The Neumann gap of a polyomino of 18 squares

· · · A · · ·
· B · C · · ·
· D E F G · H
· · · · I J K
· · L M N · ·
O P Q · · · ·
R · · · · · ·

With ∂ψ/∂n = 0 on the boundary of these 18 unit squares, the continuum −∇² has λ₁ = 0. Bound λ₂. Does the Payne–Weinberger bound for convex regions survive?

Bounds are rounded outwards (lower ones down, upper ones up). Widths and ratios come from the printed bounds.

Let m be the mean of ψ on a square. Over adjacent pairs, Σ(m − m′)² ≤ ∫|∇ψ|², and the variance within the squares is at most ∫|∇ψ|²/π². Adding the variances between and within them gives 1/λ₂ ≤ 1/a + 1/π², where a is the gap of the squares' graph Laplacian.

The graph is a tree. Join every pair of squares by its path. By Cauchy–Schwarz, 18/a is at most the largest total length of the paths through one link.

link | smaller side | sizes | each side's summed distances to it | total length
IN | LMNOPQR | 7, 11 | 21, 28 | 7×11 + 11×21 + 7×28 = 504
MN | LMOPQR | 6, 12 | 15, 39 | 6×12 + 12×15 + 6×39 = 486
GI | ABCDEFG | 7, 11 | 15, 34 | 7×11 + 11×15 + 7×34 = 480
FG | ABCDEF | 6, 12 | 9, 45 | 6×12 + 12×9 + 6×45 = 450
LM | LOPQR | 5, 13 | 10, 51 | 5×13 + 13×10 + 5×51 = 450
LQ | OPQR | 4, 14 | 6, 64 | 4×14 + 14×6 + 4×64 = 396
PQ | OPR | 3, 15 | 3, 78 | 3×15 + 15×3 + 3×78 = 324
EF | BDE | 3, 15 | 3, 60 | 3×15 + 15×3 + 3×60 = 270
IJ | HJK | 3, 15 | 3, 50 | 3×15 + 15×3 + 3×50 = 240
OP | OR | 2, 16 | 1, 93 | 2×16 + 16×1 + 2×93 = 234
DE | BD | 2, 16 | 1, 75 | 2×16 + 16×1 + 2×75 = 198
JK | HK | 2, 16 | 1, 65 | 2×16 + 16×1 + 2×65 = 178
CF | AC | 2, 16 | 1, 63 | 2×16 + 16×1 + 2×63 = 174
OR | R | 1, 17 | 0, 109 | 17 + 109 = 126
BD | B | 1, 17 | 0, 91 | 17 + 91 = 108
HK | H | 1, 17 | 0, 81 | 17 + 81 = 98
AC | A | 1, 17 | 0, 79 | 17 + 79 = 96

So a ≥ 1/28 and λ₂ ≥ 0.0355. The Laplacian has the diagonal (1, 1, 2, 2, 2, 3, 2, 1, 3, 2, 2, 2, 2, 2, 2, 2, 2, 1). With 0.0504 taken off it, the pivots are 0.950, 0.950, 0.897, 0.897, 0.834, 0.635, 0.376, 0.950, 0.289, −1.52, 1.56, 1.95, 1.44, 2.35, 1.95, 1.44, 0.503, 0.00029. Only J's is negative, so a > 0.0504 and λ₂ ≥ 0.0501. From above, try a bilinear ψ with these corner values:

  ·   ·   · −13 −13   ·   ·   ·
  · −16 −16 −12 −12   ·   ·   ·
  · −16 −15 −12 −10  −7  −3  −3
  · −16 −15 −12  −7  −4  −3  −3
  ·   ·  13  10   3  −1  −3  −3
 21  20  16  12   5   2   ·   ·
 22  21  17  15   ·   ·   ·   ·
 22  22   ·   ·   ·   ·   ·   ·

Summed from A to R, ∫|∇ψ|² = (6 + 4 + 16 + 6 + 54 + 96 + 108 + 0 + 304 + 24 + 0 + 112 + 318 + 112 + 12 + 102 + 82 + 4)/6 = 680/3, ∫ψ² = (5628 + 8932 + 4768 + 8652 + 6588 + 3828 + 1818 + 324 + 322 + 282 + 324 + 5908 + 2184 + 238 + 15882 + 12372 + 8140 + 17032)/36 = 51611/18 and ∫ψ = 7/4. Without its mean, ψ gives λ₂ ≤ 0.0791. On triangles of diameter h, Crouzeix–Raviart elements with Liu's correction, and conforming linear ones, give these lower and upper bounds:

h | edges | lower | upper | width/upper | time
1 | 127 | 0.0584 | 0.0800 | 27% | 7 ms
1/2 | 470 | 0.0635 | 0.0722 | 12% | 10 ms
1/4 | 1804 | 0.0658 | 0.0693 | 5.1% | 30 ms
1/8 | 7064 | 0.0668 | 0.0683 | 2.2% | 0.2 s (also bounding λ₃ to λ₆)

The farthest corners are 7 apart across and 5 in height. For a convex region, Payne and Weinberger would give λ₂ ≥ π²/74 = 0.133. Here that is false: it is 1.95 times the upper bound 0.0683, and the bilinear trial state already refutes it.